Local energies for the transverse-field Ising model on a graph of five sites and five bonds

The bonds ⟨ij⟩ are 1–2, 1–3, 2–4, 3–4, 4–5. With Pauli matrices, H = Σ J ZᵢZⱼ − Σ h Xᵢ. Enclose the lowest eigenvalue E₀ for
  (a) J = −2 on 4–5 and −1 elsewhere; h = 2
  (b) J = 1 on 2–4, 3–4 and −2 elsewhere; h = 3 on site 4, 2 on sites 1, 5 and 4 elsewhere

Bounds are rounded outwards (lower ones down, upper ones up). Percentages come from the rounded numbers as printed.

(a) No off-diagonal element is positive, so by Perron–Frobenius some ground state is nonnegative and has every symmetry. Up to the site permutation (2 3), and flipping all spins, the amplitudes (with their weights) are ψ₁ on ↑↑↑↑↑ (2), ψ₂ on ↓↑↑↑↑ (2), ψ₃ on ↑↓↑↑↑ (4), ψ₄ on ↑↑↑↓↑ (2), ψ₅ on ↑↑↑↑↓ (2), ψ₆ on ↓↓↑↑↑ (4), ψ₇ on ↓↑↑↓↑ (2), ψ₈ on ↓↑↑↑↓ (2), ψ₉ on ↑↓↓↑↑ (2), ψ₁₀ on ↑↓↑↓↑ (4), ψ₁₁ on ↑↓↑↑↓ (4), ψ₁₂ on ↑↑↑↓↓ (2). The weight w counts the configurations that share an amplitude. H is symmetric for the squared norm Σ wψ², and ⟨H⟩ = Σ wψ(Hψ)/Σ wψ². On the amplitudes, H acts as
  (Hψ)₁ = −6ψ₁ − 2ψ₂ − 4ψ₃ − 2ψ₄ − 2ψ₅
  (Hψ)₂ = −2ψ₁ − 2ψ₂ − 4ψ₆ − 2ψ₇ − 2ψ₈
  (Hψ)₃ = −2ψ₁ − 2ψ₃ − 2ψ₆ − 2ψ₉ − 2ψ₁₀ − 2ψ₁₁
  (Hψ)₄ = −2ψ₁ + 2ψ₄ − 2ψ₇ − 4ψ₁₀ − 2ψ₁₂
  (Hψ)₅ = −2ψ₁ − 2ψ₅ − 2ψ₈ − 4ψ₁₁ − 2ψ₁₂
  (Hψ)₆ = −2ψ₂ − 2ψ₃ − 2ψ₆ − 2ψ₁₀ − 2ψ₁₁ − 2ψ₁₂
  (Hψ)₇ = −2ψ₂ − 2ψ₄ + 6ψ₇ − 2ψ₉ − 4ψ₁₁
  (Hψ)₈ = −2ψ₂ − 2ψ₅ + 2ψ₈ − 2ψ₉ − 4ψ₁₀
  (Hψ)₉ = −4ψ₃ − 2ψ₇ − 2ψ₈ + 2ψ₉ − 2ψ₁₂
  (Hψ)₁₀ = −2ψ₃ − 2ψ₄ − 2ψ₆ − 2ψ₈ + 2ψ₁₀ − 2ψ₁₁
  (Hψ)₁₁ = −2ψ₃ − 2ψ₅ − 2ψ₆ − 2ψ₇ − 2ψ₁₀ + 2ψ₁₁
  (Hψ)₁₂ = −2ψ₄ − 2ψ₅ − 4ψ₆ − 2ψ₉ − 2ψ₁₂
The row sums are −16, −12, −12, −8, −12, −12, −4, −8, −8, −8, −8, −12, so E₀ ≥ −16 (Gershgorin).

For any positive ψ, the lowest level is a weighted average of the entry-by-entry ratios Hψ/ψ, as the overlap of ψ with that nonnegative ground state shows. So the least ratio is a lower bound (Barta), while ⟨H⟩ is an upper bound. ψ = (5, 3, 3, 2, 3, 3, 2, 2, 2, 2, 2, 3) gives Hψ = (−58, −36, −34, −24, −34, −32, −10, −20, −22, −20, −22, −32), with ratios of about −11.6, −12, −11.33, −12, −11.33, −10.67, −5, −10, −11, −10, −11, −10.67. The least gives E₀ ≥ −12, and ⟨H⟩ = (−580 − 216 − 408 − 96 − 204 − 384 − 40 − 80 − 88 − 160 − 176 − 192)/(50 + 18 + 36 + 8 + 18 + 36 + 8 + 8 + 8 + 16 + 16 + 18) = −164/15 ≤ −10.9333.

ψ = (18, 11, 10, 7, 10, 9, 5, 6, 6, 6, 6, 9) gives Hψ = (−204, −116, −110, −74, −110, −102, −42, −66, −68, −64, −68, −100), with ratios of about −11.33, −10.55, −11, −10.57, −11, −11.33, −8.4, −11, −11.33, −10.67, −11.33, −11.11. The least gives E₀ ≥ −34/3 ≥ −11.3334, and ⟨H⟩ = (−7344 − 2552 − 4400 − 1036 − 2200 − 3672 − 420 − 792 − 816 − 1536 − 1632 − 1800)/(648 + 242 + 400 + 98 + 200 + 324 + 50 + 72 + 72 + 144 + 144 + 162) = −2350/213 ≤ −11.0328.

Hence −11.3334 ≤ E₀ ≤ −11.0328, a gap of 6.0% of the trial energy's depth below the best unsymmetrized configuration (at −6). Numerically (uncertified) E₀ ≈ −11.0499, so the lower bound has 94% of the slack.

(b) Now
  (Hψ)₁ = −4ψ₁ − 2ψ₂ − 8ψ₃ − 3ψ₄ − 2ψ₅
  (Hψ)₂ = −2ψ₁ + 4ψ₂ − 8ψ₆ − 3ψ₇ − 2ψ₈
  (Hψ)₃ = −4ψ₁ − 2ψ₃ − 2ψ₆ − 4ψ₉ − 3ψ₁₀ − 2ψ₁₁
  (Hψ)₄ = −3ψ₁ − 4ψ₄ − 2ψ₇ − 8ψ₁₀ − 2ψ₁₂
  (Hψ)₅ = −2ψ₁ − 2ψ₈ − 8ψ₁₁ − 3ψ₁₂
  (Hψ)₆ = −4ψ₂ − 2ψ₃ − 2ψ₆ − 2ψ₁₀ − 3ψ₁₁ − 4ψ₁₂
  (Hψ)₇ = −3ψ₂ − 2ψ₄ + 4ψ₇ − 2ψ₉ − 8ψ₁₁
  (Hψ)₈ = −2ψ₂ − 2ψ₅ + 8ψ₈ − 3ψ₉ − 8ψ₁₀
  (Hψ)₉ = −8ψ₃ − 2ψ₇ − 3ψ₈ − 2ψ₁₂
  (Hψ)₁₀ = −3ψ₃ − 4ψ₄ − 2ψ₆ − 4ψ₈ + 2ψ₁₀ − 2ψ₁₁
  (Hψ)₁₁ = −2ψ₃ − 4ψ₅ − 3ψ₆ − 4ψ₇ − 2ψ₁₀ + 2ψ₁₁
  (Hψ)₁₂ = −2ψ₄ − 3ψ₅ − 8ψ₆ − 2ψ₉ − 8ψ₁₂
The row sums are −19, −11, −17, −19, −15, −17, −11, −7, −15, −13, −13, −23, so E₀ ≥ −23.

ψ = (4, 2, 3, 3, 3, 3, 2, 2, 3, 2, 2, 5) gives Hψ = (−59, −34, −50, −54, −43, −50, −26, −19, −44, −35, −35, −85), with ratios of about −14.75, −17, −16.67, −18, −14.33, −16.67, −13, −9.5, −14.67, −17.5, −17.5, −17. The least gives E₀ ≥ −18, and ⟨H⟩ = (−472 − 136 − 600 − 324 − 258 − 600 − 104 − 76 − 264 − 280 − 280 − 850)/(32 + 8 + 36 + 18 + 18 + 36 + 8 + 8 + 18 + 16 + 16 + 50) = −1061/66 ≤ −16.0757.

ψ = (13, 8, 11, 13, 10, 12, 7, 6, 10, 8, 8, 20) gives Hψ = (−215, −123, −178, −209, −162, −198, −106, −82, −160, −133, −126, −332), with ratios of about −16.54, −15.375, −16.18, −16.08, −16.2, −16.5, −15.14, −13.67, −16, −16.625, −15.75, −16.6. The least gives E₀ ≥ −133/8 = −16.625, and ⟨H⟩ = (−5590 − 1968 − 7832 − 5434 − 3240 − 9504 − 1484 − 984 − 3200 − 4256 − 4032 − 13280)/(338 + 128 + 484 + 338 + 200 + 576 + 98 + 72 + 200 + 256 + 256 + 800) ≤ −16.2317.

Hence −16.625 ≤ E₀ ≤ −16.2317, a gap of 4.8% of the trial energy's depth below the best unsymmetrized configuration (at −8). Numerically E₀ ≈ −16.2486, so the lower bound has 96% of the slack.